A particle in a wavy disc with the harmonics 1, 3 and 5

A hard wall follows (ρ cos t, ρ sin t), with ρ = 1 + 0.15 cos t − 0.1 cos 3t + 0.05 cos 5t. Bound the lowest eigenvalue λ of the continuum −∇² inside.

Bounds, including those on the sums u and v, are rounded outwards (lower ones down, upper ones up). Percentages come from the printed bounds.

The area is 1.0175π, so Faber–Krahn gives λ ≥ 5.683. In polar coordinates, these two sums solve −∇²ψ = k²ψ exactly, for k = 2.4 and 2.48:

u = J₀(2.4r) + 0.34 J₁(2.4r) cos θ + 0.1 J₂(2.4r) cos 2θ − 0.65 J₃(2.4r) cos 3θ + 0.05 J₄(2.4r) cos 4θ + 4.4 J₅(2.4r) cos 5θ − 13 J₆(2.4r) cos 6θ + 36 J₇(2.4r) cos 7θ
v = J₀(2.48r) + 0.41 J₁(2.48r) cos θ + 0.13 J₂(2.48r) cos 2θ − 0.71 J₃(2.48r) cos 3θ + 0.21 J₄(2.48r) cos 4θ + 3.4 J₅(2.48r) cos 5θ − 9.9 J₆(2.48r) cos 6θ + 29 J₇(2.48r) cos 7θ

Along the part of the wall that symmetry doesn't repeat, with each term rounded to three decimals and left out if that gives zero:

t | r | u on the wall | v on the wall
0° | 1.100 | −0.115 + 0.156 + 0.046 − 0.158 + 0.004 + 0.109 − 0.074 + 0.040 = 0.008 | −0.155 + 0.178 + 0.061 − 0.184 + 0.021 + 0.097 − 0.068 + 0.040 = −0.010
15° | 1.087 | −0.101 + 0.154 + 0.040 − 0.109 + 0.002 + 0.027 − 0.010 = 0.003 | −0.141 + 0.175 + 0.053 − 0.127 + 0.010 + 0.024 − 0.010 = −0.016
30° | 1.087 | −0.100 + 0.138 + 0.023 − 0.002 − 0.090 + 0.069 − 0.032 = 0.006 | −0.140 + 0.157 + 0.030 − 0.010 − 0.080 + 0.063 − 0.032 = −0.012
45° | 1.141 | −0.160 + 0.103 + 0.120 − 0.005 − 0.091 + 0.036 = 0.003 | −0.197 + 0.116 + 0.140 − 0.023 − 0.081 + 0.036 = −0.009
60° | 1.200 | −0.217 + 0.065 − 0.024 + 0.187 − 0.003 + 0.080 − 0.119 + 0.035 = 0.004 | −0.252 + 0.071 − 0.032 + 0.216 − 0.014 + 0.071 − 0.108 + 0.035 = −0.013
75° | 1.158 | −0.176 + 0.037 − 0.041 + 0.124 + 0.003 + 0.132 − 0.054 = 0.025 | −0.213 + 0.041 − 0.054 + 0.144 + 0.012 + 0.117 − 0.054 = −0.007
90° | 1.000 | 0.003 − 0.043 + 0.003 + 0.044 = 0.007 | −0.038 − 0.058 + 0.015 + 0.040 = −0.041
105° | 0.842 | 0.212 − 0.051 − 0.031 − 0.061 + 0.001 − 0.031 + 0.007 = 0.046 | 0.173 − 0.060 − 0.042 − 0.072 + 0.004 − 0.028 + 0.007 = −0.018
120° | 0.800 | 0.270 − 0.099 − 0.017 − 0.076 − 0.001 − 0.013 − 0.012 − 0.002 = 0.050 | 0.233 − 0.118 − 0.023 − 0.090 − 0.003 − 0.012 − 0.011 − 0.002 = −0.026
135° | 0.859 | 0.189 − 0.138 − 0.064 − 0.002 + 0.025 − 0.005 = 0.005 | 0.150 − 0.164 − 0.075 − 0.009 + 0.023 − 0.005 = −0.080
150° | 0.913 | 0.115 − 0.164 + 0.020 − 0.001 + 0.041 + 0.026 + 0.010 = 0.047 | 0.074 − 0.194 + 0.026 − 0.006 + 0.037 + 0.024 + 0.010 = −0.029
165° | 0.913 | 0.115 − 0.183 + 0.034 + 0.074 + 0.001 − 0.012 + 0.003 = 0.032 | 0.075 − 0.216 + 0.046 + 0.087 + 0.006 − 0.011 + 0.003 = −0.010
180° | 0.900 | 0.133 − 0.191 + 0.039 + 0.101 + 0.002 − 0.044 − 0.024 − 0.011 = 0.005 | 0.093 − 0.226 + 0.052 + 0.119 + 0.011 − 0.040 − 0.022 − 0.011 = −0.024

A fine grid with a bound on the second derivative proves u ≥ 0.0028 and v ≤ −0.0066 on the whole wall. As v(0) = 1, a nodal domain of v lies inside, so λ ≤ 2.48² = 6.1504. If u were negative somewhere inside, that nodal domain would have the level 2.4², and so by Faber–Krahn an area of at least 1.004π. For r ≤ 0.15, |Jₘ(x)| ≤ (x/2)ᵐ/m! gives u ≥ J₀(0.36) − 0.064 > 0. The remaining area 0.995π is too small. So u is positive, and by Barta λ ≥ 2.4² = 5.76. Linear programs for the coefficients, which must leave a margin for the gaps in the grid, give:

highest order | lower | upper | gap/upper | time
0 | 4.00 | 9.09 | 56% | 0.2 s
1 | 4.60 | 7.19 | 36% | 0.4 s
2 | 4.85 | 7.16 | 32% | 0.4 s
4 | 5.46 | 6.36 | 14% | 0.6 s
7 | 5.80 | 6.08 | 4.6% | 0.5 s
11 | 5.86 | 6.02 | 2.7% | 1.2 s
17 | 5.912 | 5.966 | 0.91% | 1.7 s

The best lower bound, 5.912, beats Faber–Krahn by 4.0%.